Casimir inequalities for the spin-(1, 3/2) Heisenberg bond-alternating chain

Each cell n ∈ ℤ has spins aₙ and bₙ of lengths 1 and 3/2 (ħ = 1), and

H = Σₙ [2 aₙ·bₙ + 3 bₙ·aₙ₊₁].

Bound the ground-state energy per cell, e, in exact rationals by adding angular momenta.

Bounds and percentage ranges are rounded outwards (lower ends down, upper ends up), but a fraction's decimal after ≈ is rounded to the nearest. The gap and percentages come from the printed bounds.

Averaged over n, let x = ⟨aₙ·bₙ⟩ and y = ⟨bₙ·aₙ₊₁⟩, so that e = 2x + 3y. A block here is two groups of spins, with one coupling inside each and one between them. The pairs in a group of total length A add up to [A(A + 1) − Σs(s + 1)]/2, and groups of lengths A ≥ B have a scalar product in [−B(A + 1), AB]. A block's lowest level is a linear inequality on the means, and a linear program combines these.

Single bonds give x ≥ −5/2 and y ≥ −5/2, so e ≥ −5 − 15/2 = −25/2 = −12.5.

Blocks of three spins:
- a₂·(b₁ + b₂) ≥ −1×(3 + 1), so x + y ≥ −4 (the last optimum had −5).
Then e = 2(x + y) + y ≥ −8 − 5/2 = −21/2 = −10.5. An optimal point is x = −3/2, y = −5/2. Such blocks of four, five or six gain nothing in x and y alone.

All two-group blocks of up to six among seven consecutive spins (ordered a₁, b₁, a₂, …), with 12 unknowns, stay at −21/2.

From above, take products of blocks in which two groups at full length are coupled to their least total spin. The projection theorem gives the moments, and a bond between blocks has their product. Periods of 1, 2, 3 and 4 cells were searched.
- Single spins, repeated every cell: point a₁ up and b₁ down. Then x = −3/2 and y = −3/2, so e ≤ −15/2 = −7.5.
- Pairs, repeated every cell: couple b₁ with a₂ to total spin ½, pointing up, so that ⟨b₁·a₂⟩ = −5/2, ⟨bᶻ₁⟩ = 5/6 and ⟨aᶻ₂⟩ = −1/3. Then x = −5/18 and y = −5/2, so e ≤ −145/18 ≈ −8.0556.
- Up to five spins, repeated every two cells: couple b₁ + b₂ (spin 3) with a₂ + a₃ (spin 2) to total spin 1, pointing up, so that, for example, ⟨b₁·a₂⟩ = −2, ⟨bᶻ₁⟩ = 1 and ⟨aᶻ₂⟩ = −1/2. Then x = (−1/2 − 2)/2 = −5/4 and y = −2, so e ≤ −17/2 = −8.5.

Numerically, locally translation-invariant density matrices on 7 spins certify e ≥ −9.807 (2 s for the best cluster tried), and a matrix-product state of bond dimension 32 certifies e ≤ −9.762 (0.4 s). The gap between the rational bounds −21/2 and −17/2 is 2.00, about 20% of |e| ≈ 9.762. By the numerical bounds, the rational lower bound's own error is 34 to 37% of that gap.

The matrix-product state has x = −1.691 and y = −2.127 (uncertified). Its excess over −21/2 is the sum of each inequality's slack times its multiplier:

inequality | slack | multiplier | product
x + y ≥ −4 | 0.182 | 2 | 0.364
y ≥ −5/2 | 0.373 | 1 | 0.373

These products, from the rounded means, add up to 0.737.

With coupling J on the y bonds, e = 2x + Jy. The inequalities above give:

J | optimal x, y | e ≥
0 to 2 | −5/2, −3/2 | −5 − (3/2)J
2 to 8 | −3/2, −5/2 | −3 − (5/2)J